Bounds on the charge gap of a ring of 12 sites in the Hubbard model

The 12 sites have one orbital each, and the 12 bonds are 1–2–…–12 and 1–12. The Hamiltonian is H = −t Σ hᵢⱼ + U Σ nᵢ↑nᵢ↓, where hᵢⱼ = Σσ (c†ᵢσ cⱼσ + h.c.) hops along a bond. Here t = 1 and U = 4, so energies are in units of t.

E(N) is the lowest energy of this finite lattice model with N electrons and any spin. We bound Δ = E(13) + E(11) − 2E(12).

Bounds are rounded outwards (lower ones down, upper ones up). Differences and percentages come from the printed numbers.

The one-electron levels are ±2, ±1.732 (twice), ±1 (twice) and 0 (twice), so 12 free electrons leave an open shell, with two in the two orbitals at 0. The graph is bipartite, so particle–hole symmetry gives E(13) = E(11) + 4.

energy | N = 11 | N = 12 | N = 13 | second difference
free electrons | −14.928 | −14.928 | −14.928 | 0.000
least interaction energy | 0 | 0 | 4 | 4
best determinant found (upper bounds) | −6.275 | −5.629 | −2.275 | 2.708
Lanczos vector (upper bounds) | −8.041 | −6.920 | −4.041 | 1.758

The Lanczos vectors have spins 1/2, 0 and 1/2. To prove Δ > 0, lower bounds on E(11) and E(13) must add up to more than 2×(−6.920) = −13.840. For each N we minimize ⟨H⟩ over moments for which ⟨A†B⟩ is a positive semidefinite matrix and ⟨A†(Σnᵢ − N)⟩ = 0, averaging over the 24 permutations of the sites that preserve H, and verify the dual solution in interval arithmetic. For N = 11 and 13 every multiplet has a member with total Sᶻ = ½, so that is fixed too. Rung 0 draws A and B from 1, cᵢσ, nᵢ, nᵢ↑nᵢ↓, cᵢ↑cᵢ↓ and the spins Sᵢ, and each later rung adds a family, all together with adjoints, spin-rotated images and i ↔ j.

rung | added | most moments | seconds | E(11) ≥ | E(12) ≥ | E(13) ≥ | Δ ≥ | Δ ≤
0 | – | 63 | 0.1 | −14.929 | −14.929 | −10.929 | −12.018 | 17.776
1 | nᵢ↓cᵢ↑ on the 12 sites | 87 | 0.1 | −9.484 | −8.129 | −5.484 | −1.128 | 4.176
2 | Sᶻᵢcⱼ↑ + S⁻ᵢcⱼ↓ on the 12 bonds | 162 | 0.3 | −8.873 | −7.512 | −4.873 | 0.094 | 2.942
3 | Sᶻᵢcₖ↑ + S⁻ᵢcₖ↓ on the 12 pairs i, k two bonds apart | 281 | 1 | −8.712 | −7.339 | −4.712 | 0.416 | 2.596
4 | c†ⱼ↓cᵢ↑cᵢ↓ on the 12 bonds | 427 | 1.7 | −8.693 | −7.332 | −4.693 | 0.454 | 2.582
5 | c†ᵢσ cⱼσ′ and cᵢσ cⱼσ′ on the 12 bonds | 536 | 2.4 | −8.642 | −7.310 | −4.642 | 0.556 | 2.538
6 | nᵢcⱼ↑ on the 12 bonds | 714 | 9.2 | −8.534 | −7.219 | −4.534 | 0.772 | 2.356

Rung 2 is the first to prove Δ > 0. By the last, 12 electrons are favoured over both 11 and 13 for every chemical potential between −6.920 + 8.534 = 1.614 and −4.534 + 6.920 = 2.386. Rung 3 shows that the determinants' 2.708 is too high. The last brackets on the three energies are 0.493, 0.299 and 0.493 wide, which makes that on Δ 1.584 wide, or 90% of the trial states' |Δ|.

Rung 6 gives these bounds when it is told less about the sector.

rung 6 with | E(11) ≥ | E(12) ≥ | E(13) ≥ | Δ ≥ | Δ ≤
no condition on Sᶻ | −8.604 | −7.219 | −4.604 | 0.632 | 2.356
only ⟨Σnᵢ⟩ = N | −8.604 | −7.219 | −4.604 | 0.632 | 2.356

These are some of the last rung's uncertified moments, with the symmetry-averaged trial states' in brackets.

moment | N = 11 | N = 12 | N = 13
⟨n₁⟩ | 0.917 (0.917) | 1.000 (1.000) | 1.083 (1.083)
Σ⟨nᵢ↑nᵢ↓⟩ | 0.948 (1.022) | 1.187 (1.188) | 1.948 (2.022)

Around other electron numbers, rung 6 gives:

N | E(N) ≥ | E(N) ≤ | Δ ≥ | trial Δ | Δ ≤
8 | −10.154 | −9.730 | – | – | –
9 | −9.964 | −9.571 | −0.550 | 0.159 | 0.945
10 | −9.538 | −9.253 | 0.008 | 0.894 | 1.464
11 | −8.534 | −8.041 | −0.675 | −0.091 | 0.895
12 | −7.219 | −6.920 | 0.772 | 1.758 | 2.356
13 | −4.534 | −4.041 | −0.675 | −0.091 | 0.895
14 | −1.538 | −1.253 | 0.008 | 0.894 | 1.464
15 | 2.036 | 2.429 | −0.550 | 0.159 | 0.945
16 | 5.846 | 6.270 | – | – | –